Exactly solvable pieces for the mixed-spin (1, 2) Heisenberg model on the stacked square-kagome lattice, J = (1, 1/2, 1, 1/2)

Spins 1 (A sites) and 2 (B sites) sit on the infinite stacked square-kagome lattice (identical layers directly above each other). Its 3D cell has six sites (A1, A2, B1 to B4), and B2(0,1,0) is B2 shifted by (0,1,0) cells. Each cell's 18 bonds form four symmetry classes:
class 1, J₁ = 1: A1–B1, A1–B2(0,1,0), A1–B3, A1–B4(0,1,0), A2–B1(−1,0,0), A2–B2(−1,0,0), A2–B3, A2–B4 (in a layer, making sheets)
class 2, J₂ = 1/2: B1–B2, B1–B3, B2–B4, B3–B4 (in a layer, making squares)
class 3, J₃ = 1: A1–A1(0,0,1), A2–A2(0,0,1) (between layers, making chains)
class 4, J₄ = 1/2: B1–B1(0,0,1), B2–B2(0,0,1), B3–B3(0,0,1), B4–B4(0,0,1) (between layers, making chains)
H = Σ J Sᵢ·Sⱼ counts each bond once, with ħ = 1. Bound the ground-state energy per site, e.

Decimal bounds are rounded outwards (lower ones down, upper ones up). Gaps and percentages come from the printed numbers.

Let cₖ be the mean of ⟨S·S⟩ over class k. The classes have 4/3, 2/3, 1/3 and 2/3 bonds per site, so e = (4/3)c₁ + (1/3)c₂ + (1/3)c₃ + (1/3)c₄. An operator inequality on a small piece, averaged over its symmetry copies, constrains c₁, c₂, c₃ and c₄ in any state. Minimizing e under such constraints gives a lower bound. A piece's sites are numbered as listed, and a sum of spins shares its letter with its quantum number.

Single bonds allow −3 ≤ c₁ ≤ 2 for spins 1 and 2, −6 ≤ c₂, c₄ ≤ 4 for spins 2 and 2 and −2 ≤ c₃ ≤ 1 for spins 1 and 1, so e ≥ −26/3, with the optimum c = (−3, −6, −2, −6).

Stars.
(a) On the four-arm star {A1, B1, B3, B2(0,1,0), B4(0,1,0)}, K = S₂+S₃+S₄+S₅ and T = S₁+K give S₁·K = (1/2)T(T+1) − (1/2)K(K+1) − 1, with minimum −9 at (K, T) = (8, 7) (next −8 at (7, 6), then −7 at (6, 5)). Its four bonds of class 1 give 4c₁ ≥ −9, which the last optimum's −12 violates.
(b) On the six-arm star {A1, A1(0,0,1), A1(0,0,−1), B1, B3, B2(0,1,0), B4(0,1,0)}, K = S₂+…+S₇ and T = S₁+K give S₁·K = (1/2)T(T+1) − (1/2)K(K+1) − 1, with minimum −11 at (K, T) = (10, 9) (next −10 at (9, 8), then −9 at (8, 7)). Its bonds 1–4, 1–5, 1–6, 1–7 (class 1) and 1–2, 1–3 (class 3) give 4c₁ + 2c₃ ≥ −11, which the last optimum's −16 violates.
(c) On the six-arm star {B1, A1, A2(1,0,0), B2, B3, B1(0,0,1), B1(0,0,−1)}, K = S₂+…+S₇ and T = S₁+K give S₁·K = (1/2)T(T+1) − (1/2)K(K+1) − 3, with minimum −22 at (K, T) = (10, 8) (next −20 at (9, 7), then −18 at (8, 6)). Its bonds 1–2, 1–3 (class 1), 1–4, 1–5 (class 2) and 1–6, 1–7 (class 4) give 2c₁ + 2c₂ + 2c₄ ≥ −22, which the last optimum's −30 violates.
By (a), (b) and (c), e = (1/12)(4c₁) + (1/6)(4c₁ + 2c₃) + (1/6)(2c₁ + 2c₂ + 2c₄) ≥ −3/4 − 11/6 − 11/3 = −25/4, now at c = (−9/4, −4, −1, −19/4).

Simplices.
(d) On the triangle {A1, B1, B3}, T = S₁+S₂+S₃ gives S₁·S₂ + S₁·S₃ + S₂·S₃ = (1/2)T(T+1) − 7, with minimum −7 at T = 0 (next −6 at 1, then −4 at 2). Its bonds 1–2, 1–3 (class 1) and 2–3 (class 2) give 2c₁ + c₂ ≥ −7, which the last optimum's −17/2 violates.
The new optimum also rests on pieces of an earlier kind.
(e) On the two-arm star {A1, A1(0,0,1), A1(0,0,−1)}, K = S₂+S₃ and T = S₁+K give S₁·K = (1/2)T(T+1) − (1/2)K(K+1) − 1, with minimum −3 at (K, T) = (2, 1) (next −2 at (1, 0), then −1 at (1, 1) and (2, 2)). Its two bonds of class 3 give 2c₃ ≥ −3, which the last optimum's −2 satisfies.
(f) On the four-arm star {B1, A1, A2(1,0,0), B1(0,0,1), B1(0,0,−1)}, K = S₂+S₃+S₄+S₅ and T = S₁+K give S₁·K = (1/2)T(T+1) − (1/2)K(K+1) − 3, with minimum −14 at (K, T) = (6, 4) (next −12 at (5, 3), then −10 at (4, 2)). Its bonds 1–2, 1–3 (class 1) and 1–4, 1–5 (class 4) give 2c₁ + 2c₄ ≥ −14, which the last optimum's −14 just meets.
By (e), (f), (b) and (d), e = (1/12)(2c₃) + (1/6)(2c₁ + 2c₄) + (1/12)(4c₁ + 2c₃) + (1/3)(2c₁ + c₂) ≥ −1/4 − 7/3 − 11/12 − 7/3 = −35/6, now at c = (−2, −3, −3/2, −5).

Complete multipartite pieces gain nothing, as c = (−2, −3, −3/2, −5) still satisfies all 3 inequalities kept for these pieces, which aren't listed here.

Pieces with weighted inner bonds.
(g) On the 5-site piece {B1, B1(0,0,1), B1(0,0,−1), A1, B3}, K = S₄+S₅, L = S₂+S₃+K and T = S₁+L give S₁·L + S₄·S₅ = (1/2)T(T+1) − (1/2)L(L+1) + (1/2)K(K+1) − 7, with minimum −15 at (K, L, T) = (1, 5, 3) and (2, 6, 4) (next −14 at (3, 7, 5)). Its bonds 1–4, 4–5 (class 1), 1–5 (class 2) and 1–2, 1–3 (class 4) give 2c₁ + c₂ + 2c₄ ≥ −15, which the last optimum's −17 violates.
(h) On the bow tie {A1, B1, B3, B2(0,1,0), B4(0,1,0)}, K = S₂+S₃, L = S₄+S₅, M = K+L and T = S₁+M give 3S₁·M + S₄·S₅ + S₂·S₃ = (3/2)T(T+1) − (3/2)M(M+1) + (1/2)L(L+1) + (1/2)K(K+1) − 15, with minimum −21 at (K, L, M, T) = (2, 2, 4, 3), (2, 3, 5, 4) and (3, 3, 6, 5) (next −20), up to swapping like groups of sites. Its bonds 1–2, 1–3, 1–4, 1–5 (class 1) and 2–3, 4–5 (class 2), counted with their weights, give 12c₁ + 2c₂ ≥ −21, which the last optimum's −30 violates.
(i) On the 7-site piece {A1, A1(0,0,1), A1(0,0,−1), B1, B3, B2(0,1,0), B4(0,1,0)}, K = S₄+S₅, L = S₆+S₇, M = S₂+S₃+K+L and T = S₁+M give 3S₁·M + S₆·S₇ + S₄·S₅ = (3/2)T(T+1) − (3/2)M(M+1) + (1/2)L(L+1) + (1/2)K(K+1) − 15, with minimum −27 at (K, L, M, T) = (2, 2, 6, 5), (2, 3, 7, 6) and (3, 3, 8, 7) (next −26), up to swapping like groups of sites. Its bonds 1–4, 1–5, 1–6, 1–7 (class 1), 4–5, 6–7 (class 2) and 1–2, 1–3 (class 3), counted with their weights, give 12c₁ + 2c₂ + 6c₃ ≥ −27, which the last optimum's −39 violates.
By (g), (h) and (i), e = (1/6)(2c₁ + c₂ + 2c₄) + (1/36)(12c₁ + 2c₂) + (1/18)(12c₁ + 2c₂ + 6c₃) ≥ −5/2 − 7/12 − 3/2 = −55/12, now at c = (−11/8, −9/4, −1, −5).

Trial states give upper bounds.
Point the spins in a plane, with A1 at 0°, A2 at 0°, B1 at 120°, B2 at 240°, B3 at 240°, B4 at 120°, and turn them by 0°, 0° and 180° per cell along the three axes. Then c₁ = 2cos 120°, c₂ = 4cos 120°, c₃ = cos 180° and c₄ = 4cos 180°, so e ≤ −11/3 < −3.6666.
Put B2 and B3 down and A1, A2, B1 and B4 up, reversing with each step along the third axis. Then 4 of 8, 4 of 4, 2 of 2 and 4 of 4 bonds are antiparallel, so c = (0, −4, −1, −4) and e ≤ −3.
On each antiparallel bond, with i up and j down, now apply exp(−2iθ SˣᵢSʸⱼ), and write s = sin θ, u = cos θ. These gates commute, and a partner of spin S shortens a site's mean spin by u^(2S). Summing 2S over a site's partners gives m = 12 (A1, A2), 16 (B1, B4) and 20 (B2, B3). With g = uᵐ⁻¹, a gated bond's ⟨S·S⟩ is multiplied by gᵢgⱼ + s(gᵢ + gⱼ), and any other's by u^(2S) for each partner that its ends don't share:
  c₁ = u²⁰ − u³⁰ − su¹¹ − su¹⁹
  c₂ = −4u³⁴ − 4su¹⁵ − 4su¹⁹
  c₃ = −u²² − 2su¹¹
  c₄ = −2u³⁰ − 2u³⁸ − 4su¹⁵ − 4su¹⁹
At s = 0.07, c ≈ (−0.11184, −4.21665, −1.08367, −4.21683) and e ≤ −3.3215.

Each row keeps the pieces above it, except in the last column. Gaps run from the exact fractions above to the −11/3 of the coplanar state, relative to its magnitude.
pieces added | inequalities kept for these pieces (the strongest for each left side) | e ≥ | gap | e ≥ from these and single bonds
single bonds | 8 | −8.6667 | 136% | −8.6667
stars | 21 | −6.2500 | 70% | −6.2500
simplices | 1 | −5.8334 | 59% | −7.0000
complete multipartite pieces | 3 | −5.8334 | 59% | −7.6667
pieces with weighted inner bonds | 64 | −4.5834 | 25% | −4.5834
The last column also rests on:
  2c₁ + c₃ + c₄ ≥ −12, from equal weights on the square {A1, B1(0,0,1), A1(0,0,1), B1} (opposite corners first)
  4c₂ ≥ −20, from equal weights on the square {B1, B4, B2, B3} (opposite corners first)
  for simplices, e = (2/3)c₁ + (1/3)c₃ + (1/3)c₄ + (1/3)(2c₁ + c₂) ≥ −2 − 2/3 − 2 − 7/3 = −7
  for complete multipartite pieces, e = (2/3)c₁ + (1/3)(2c₁ + c₃ + c₄) + (1/12)(4c₂) ≥ −2 − 4 − 5/3 = −23/3
Of the inequalities kept in all rows together, 78 aren't printed above, as no bound in the table needs them.

So −4.5834 ≤ e ≤ −3.6666. The coplanar state, with c = (−1, −2, −1, −4), leaves slack 3 in (g), 5 in (h) and 5 in (i). Multiplied by 1/6, 1/36 and 1/18, that is 55%, 15% and 30% of the gap of 11/12. With e ≤ −11/3, single bonds and the lettered inequalities force −2.250 ≤ c₁ ≤ 0.334; c₂ ≤ 3.750; c₃ ≥ −1.500; c₄ ≤ −1.250.

Varying J₄ alone also uses:
  2c₄ ≥ −10, from equal weights on the two-arm star {B1, B1(0,0,1), B1(0,0,−1)}
  8c₁ + 2c₂ ≥ −16, from weights 2 (1–2, 1–3, 1–4, 1–5) and 1 (2–3, 4–5) on the bow tie {A1, B1, B3, B2(0,1,0), B4(0,1,0)}
  4c₁ + 2c₂ + 2c₄ ≥ −20, from weights 1 (1–2, 1–3, 1–4, 1–5, 1–6, 1–7, 4–5, 6–7) on the 7-site piece {B1, B1(0,0,1), B1(0,0,−1), A1, B3, A2(1,0,0), B2}
  8c₁ + 2c₂ + 4c₃ ≥ −20, from weights 2 (1–2, 1–3, 1–4, 1–5, 1–6, 1–7) and 1 (4–5, 6–7) on the 7-site piece {A1, A1(0,0,1), A1(0,0,−1), B1, B3, B2(0,1,0), B4(0,1,0)}
The bound is then a broken line:
J₄ | optimal c | e ≥
0 to 1/4 | (−5/4, −3, −1, −9/2) | −3 − 3J₄
1/4 to 2 | (−11/8, −9/4, −1, −5) | −35/12 − (10/3)J₄